N-representability conditions beyond T1 and T2: three V–H σ bonds of VH₄⁺ with its V–H5 bond stretched to 2.20 Å

VH₄⁺, tetrahedral at the metal, with its V–H5 bond stretched from 1.68 to 2.20 Å. Bond lengths in Å: V–H2, V–H4 1.68. We keep 6 electrons in 6 atom-centred combinations of RHF/def2-SVP orbitals, and freeze the other 20. They are 1 = sd(V→H2), 2 = s(H2), 3 = sd(V→H4), 4 = s(H4), 5 = sd(V→H5), 6 = s(H5).

H = Σ h_pq E_pq + ½ Σ (pq|rs)(E_pq E_rs − δ_qr E_ps), where E_pq = a_p†a_q + b_p†b_q, and a and b annihilate up and down electrons. Our bounds are for this finite model, defined by these rounded integrals, with h_pq = h_qp, (pq|rs) = (qp|rs) = (rs|pq) and all others zero. Repulsion integrals under 4 were replaced by their mean field. All energies are in millihartree.
h11 = −2495, h22 = −2066, h33 = −2495, h44 = −2066, h55 = −2455, h66 = −1791, h12 = −164, h13 = 261, h14 = −74, h15 = 254, h16 = −68, h23 = −74, h24 = 9, h25 = −70, h26 = 19, h34 = −164, h35 = 254, h36 = −68, h45 = −70, h46 = 19, h56 = −92
(11|11) = 567, (11|22) = 324, (11|33) = 521, (11|44) = 287, (11|55) = 503, (11|66) = 232, (22|22) = 695, (22|33) = 287, (22|44) = 199, (22|55) = 280, (22|66) = 173, (33|33) = 567, (33|44) = 324, (33|55) = 503, (33|66) = 232, (44|44) = 695, (44|55) = 280, (44|66) = 173, (55|55) = 531, (55|66) = 272, (66|66) = 657
(12|12) = 14, (13|13) = 34, (15|15) = 35, (34|34) = 14, (35|35) = 35, (56|56) = 10
(11|12) = −4, (11|13) = −78, (11|14) = 16, (11|15) = −81, (11|16) = 12, (11|23) = 12, (11|25) = 12, (11|34) = −7, (11|35) = −69, (11|36) = 10, (11|45) = 12, (11|56) = −6, (22|12) = 31, (22|13) = −17, (22|15) = −19, (22|23) = −4, (22|24) = 8, (22|26) = 8, (22|34) = −7, (22|35) = −16, (22|56) = −5, (33|12) = −7, (33|13) = −78, (33|14) = 12, (33|15) = −69, (33|16) = 10, (33|23) = 16, (33|25) = 12, (33|34) = −4, (33|35) = −81, (33|36) = 12, (33|45) = 12, (33|56) = −6, (44|12) = −7, (44|13) = −17, (44|14) = −4, (44|15) = −16, (44|24) = 8, (44|34) = 31, (44|35) = −19, (44|46) = 8, (44|56) = −5, (55|12) = −8, (55|13) = −63, (55|14) = 11, (55|15) = −73, (55|16) = 11, (55|23) = 11, (55|25) = 14, (55|34) = −8, (55|35) = −73, (55|36) = 11, (55|45) = 14, (66|12) = −6, (66|13) = −6, (66|26) = 6, (66|34) = −6, (66|46) = 6, (66|56) = 7
(13|14) = −4, (13|15) = 14, (13|23) = −4, (13|35) = 14, (15|25) = −4, (15|35) = 14, (35|45) = −4

We want a narrow window on the energy E of the lowest singlet. What should we reach for if even the three-index conditions T1 and T2 aren't enough? The variational 2-RDM (two-electron reduced density matrix) lower bound, or bootstrap, is a semidefinite program. Its unknowns are the one- and two-body moments (expectation values), and it minimizes ⟨H⟩ under conditions that the true state meets. The moments that it finds, the minimizer, need not be those of any state. They can be taken real, and averaged over spin rotations. We start with the sum rules ⟨N⟩ = 6, ⟨E_pq N⟩ = 6⟨E_pq⟩ and ⟨S²⟩ = 0, and with ⟨O†O⟩ ≥ 0 for every O that removes two electrons (the P condition), adds two (Q) or moves one (G). Once we have added the three-index conditions, we set a target for the gap. At each step we try several further conditions, and keep the cheapest that meets the target, or else the cheapest that gains at least three quarters as much as the best.

For orbital 1, say, α1 = a1†a1, β1 = b1†b1, α1′ = 1 − α1, n1 = E11, q1 = n1 − 1, and S1 is its spin. A configuration lists the number of electrons in each orbital. The upper bound comes from a trial state, here the lowest singlet eigenvector, at −9407.459. Its main configurations, with their weights rounded down, are 111111 37.7%, 021111 8.8%, 110211 8.8%, 112011 6.8%, 201111 6.8%, 111120 4.7%. Numbers are computed in floating point unless they are called proved. Proved bounds are rounded outwards. Unproved energies and gains can be off by 1 in their last digit, as we round them so that they add up. Working uses the printed numbers, an expectation value given without working uses the unrounded moments, and a 0 may be a small number rounded.

P, Q and G give −9416.112, which leaves a gap of 8.653. We show a few of the moments, rounded, in units of 10⁻⁴. We mostly pick ones that differ a lot from the trial state's, or that a test below depends on.
moment | meaning | trial state | minimizer
S1·S5 | spin correlation of sd(V→H2) and sd(V→H5) | 452 | 623
S1·S6 | spin correlation of sd(V→H2) and s(H5) | −595 | −751
S2·S6 | spin correlation of s(H2) and s(H5) | 412 | 571
S3·S5 | spin correlation of sd(V→H4) and sd(V→H5) | 452 | 623
S4·S6 | spin correlation of s(H4) and s(H5) | 412 | 571
E31 | an electron from sd(V→H2) to sd(V→H4) | −1106 | −1160
E41 | an electron from sd(V→H2) to s(H4) | 258 | 297
Against the trial state, the minimizer changes the terms of H that move no electrons by −12.02. Among the others, it saves most on moving an electron from sd(V→H2) to sd(V→H4) (−2.04).

Erdahl's T1 condition is ⟨O†O + OO†⟩ ≥ 0 for any sum O of products of three annihilators. The three-body terms cancel. T2 is like T1, but for products of a creator followed by two annihilators. The negative eigenvalues of the whole T1 matrix, over spin orbitals, add up to −3775 in those units, with most weight on products of the orbitals 125 (7%), 345 (7%), 126 (6%) and 346 (6%). Those of T2 add up to −18436, led by 5†56 (2%), 6†25 (2%), 6†45 (2%) and 5†16 (2%).

To find the numbered tests, we scan thousands of simple inequalities at the minimizer, and pick a few that it breaks, favouring short ones with a large estimated gain.

(1) This tests the spins and occupations of sd(V→H2), sd(V→H5) and s(H5) with the T2 operators u = b5†a5a6, v = b1†a1a6 and w = b3†a3a6, writing (u,v) for ⟨u†v + vu†⟩.
(u,u) = ⟨α5β5′α6 + α5′β5α6′⟩ = ⟨β5 − α5β5 + α5α6 − β5α6⟩ = 4994 − 1073 + 79 − 3919 = 81
(v,v) = ⟨α1β1′α6 + α1′β1α6′⟩ = ⟨β1 − α1β1 + α1α6 − β1α6⟩ = 4837 − 1340 + 2155 − 2656 = 2996
(w,w) = ⟨α3β3′α6 + α3′β3α6′⟩ = ⟨β3 − α3β3 + α3α6 − β3α6⟩ = 4837 − 1340 + 2155 − 2656 = 2996
(u,v) = ⟨−a1†b5†b1a5⟩ = 415
(u,w) = ⟨−a3†b5†b3a5⟩ = 415
(v,w) = ⟨−a1†b3†b1a3⟩ = 270
For O = 8u − v − w, (O,O) = 64(81) + 2996 + 2996 − 16(415) − 16(415) + 2(270) = −1564, which is impossible. The trial state gives 4290.

T2′ extends T2 by letting each of its two squares add its own single annihilators, on any of the same orbitals, to O.
Adding all of T1, which costs 2695, leaves 3.095. Adding all of T2′ as well, which costs 30201, leaves 0.933.

Step 1. Together they give −9408.392, which leaves a gap of 0.933. We set a target of 0.04.
moment | meaning | trial state | minimizer
q1q3 | excess electrons in sd(V→H2) times excess electrons in sd(V→H4) | −302 | −325
q1q4 | excess electrons in sd(V→H2) times excess electrons in s(H4) | 138 | 155
S5·S6 | spin correlation of sd(V→H5) and s(H5) | −5726 | −5706
E31 | an electron from sd(V→H2) to sd(V→H4) | −1106 | −1111
E51 | an electron from sd(V→H2) to sd(V→H5) | −886 | −888
Against the trial state, the minimizer changes the terms of H that move no electrons by −1.10. Among the others, it saves most on moving an electron from sd(V→H2) to sd(V→H4) (−0.39), then an electron from sd(V→H2) to sd(V→H5) (−0.28), then an electron from sd(V→H4) to sd(V→H5) (−0.28).

We can ask that a few orbitals have a positive reduced density matrix, with only the electron numbers and spins that the other orbitals can complete. Its higher moments are new unknowns, shared with any other condition on those orbitals. Three-positivity is ⟨O†O⟩ ≥ 0 for every O with terms of degree one and three, with the three-body moments as new unknowns.
A condition's cost is its number of Lagrange multipliers: one for an equation or inequality, and r(r + 1)/2 for each spin block with r rows, which makes 2034 for P, Q and G. Its least eigenvalue is that of its matrix at the current minimizer, in the moments' units, with a row for each distinct product of operators. Its gain is the rise in the bound when we add it and solve again. A density matrix has a row for each allowed state. Higher moments are chosen to make the least eigenvalue as large as possible, even where kept conditions share them.
To search for good orbitals for a type and size of condition, we find its least eigenvalue on up to 20 sets, and try those where it is lowest.
condition | cost | least eigenvalue | gain
density matrix of {4,5,6} | 105 | 0.50 | 0.000
density matrix of {1,2,3,5} | 860 | −0.15 | 0.185
density matrix of {1,3,4,5} | 860 | −0.15 | 0.185
density matrix of {1,3,5,6} | 860 | −0.13 | 0.150
density matrices of all triples | 2100 | 0.47 | 0.000
three-positivity on {1,2,3,5} | 5732 | −1.3 | 0.039
three-positivity on {1,2,3,4,5} | 21330 | −5.5 | 0.440
three-positivity on {1,3,4,5,6} | 21330 | −4.9 | 0.392
We keep three-positivity on {1,2,3,4,5}, and the gap falls to 0.493.

Step 2.
moment | meaning | trial state | minimizer
q2q5 | excess electrons in s(H2) times excess electrons in sd(V→H5) | 57 | 68
q4q5 | excess electrons in s(H4) times excess electrons in sd(V→H5) | 57 | 68
S1·S4 | spin correlation of sd(V→H2) and s(H4) | −404 | −409
S2·S3 | spin correlation of s(H2) and sd(V→H4) | −404 | −409
E51 | an electron from sd(V→H2) to sd(V→H5) | −886 | −887

The Brillouin conditions are ⟨[H, E_pq]⟩ = 0, which holds in any eigenstate.
condition | cost | least eigenvalue | gain
Brillouin conditions | 15 | – | 0.001
density matrix of {4,5,6} | 105 | 0.60 | 0.000
density matrix of {1,3,5,6} | 860 | −0.09 | 0.167
density matrix of {1,4,5,6} | 860 | −0.02 | 0.076
density matrix of {2,3,5,6} | 860 | −0.02 | 0.076
three-positivity on {1,3,5,6} | 5732 | −0.53 | 0.021
three-positivity on {1,2,3,5,6} | 21330 | −3.1 | 0.199
three-positivity on {1,3,4,5,6} | 21330 | −3.1 | 0.199
We keep the density matrix of {1,3,5,6}, and the gap falls to 0.326.

Step 3.
moment | meaning | trial state | minimizer
S1·S3 | spin correlation of sd(V→H2) and sd(V→H4) | 319 | 324
S1·S4 | spin correlation of sd(V→H2) and s(H4) | −404 | −409
S2·S3 | spin correlation of s(H2) and sd(V→H4) | −404 | −409
E51 | an electron from sd(V→H2) to sd(V→H5) | −886 | −891
E53 | an electron from sd(V→H4) to sd(V→H5) | −886 | −891

condition | cost | least eigenvalue | gain
density matrix of {1,2,5} | 105 | 0.63 | 0.000
density matrix of {1,2,3,5} | 860 | −0.01 | 0.091
density matrix of {1,3,4,5} | 860 | −0.01 | 0.091
density matrix of {2,4,5,6} | 860 | 0.04 | 0.032
three-positivity on {1,3,4,5} | 5732 | 0.63 | 0.000
three-positivity on {1,2,3,5,6} | 21330 | −1.8 | 0.096
three-positivity on {1,3,4,5,6} | 21330 | −1.8 | 0.096
We keep the density matrix of {1,2,3,5}, and the gap falls to 0.235.

We stop here, as the program now has too many unknowns.

These three additions cost 23050, and fall short of the target. Leaving out each addition in turn would lose 0.265, 0.195 and 0.091. With our additions but without T2′, the gap would be 0.635.

For the conditions that we kept, the Lagrange multipliers write H as a constant plus terms with nonnegative expectation values (a sum-of-squares certificate, too long to print). Rounding them and the trial state, checking in exact arithmetic and rounding the result outwards proves −9407.695 ≤ E ≤ −9407.459.
Evaluating the certificate in the trial state shows where the remaining gap is, rounded so as to add up: 0.004 in P, 0.004 in G, 0.017 in all of T1, 0.083 in all of T2′, 0.092 in three-positivity on {1,2,3,4,5}, 0.024 in the density matrix of {1,3,5,6} and 0.011 in the density matrix of {1,2,3,5}. The other condition has under 0.001.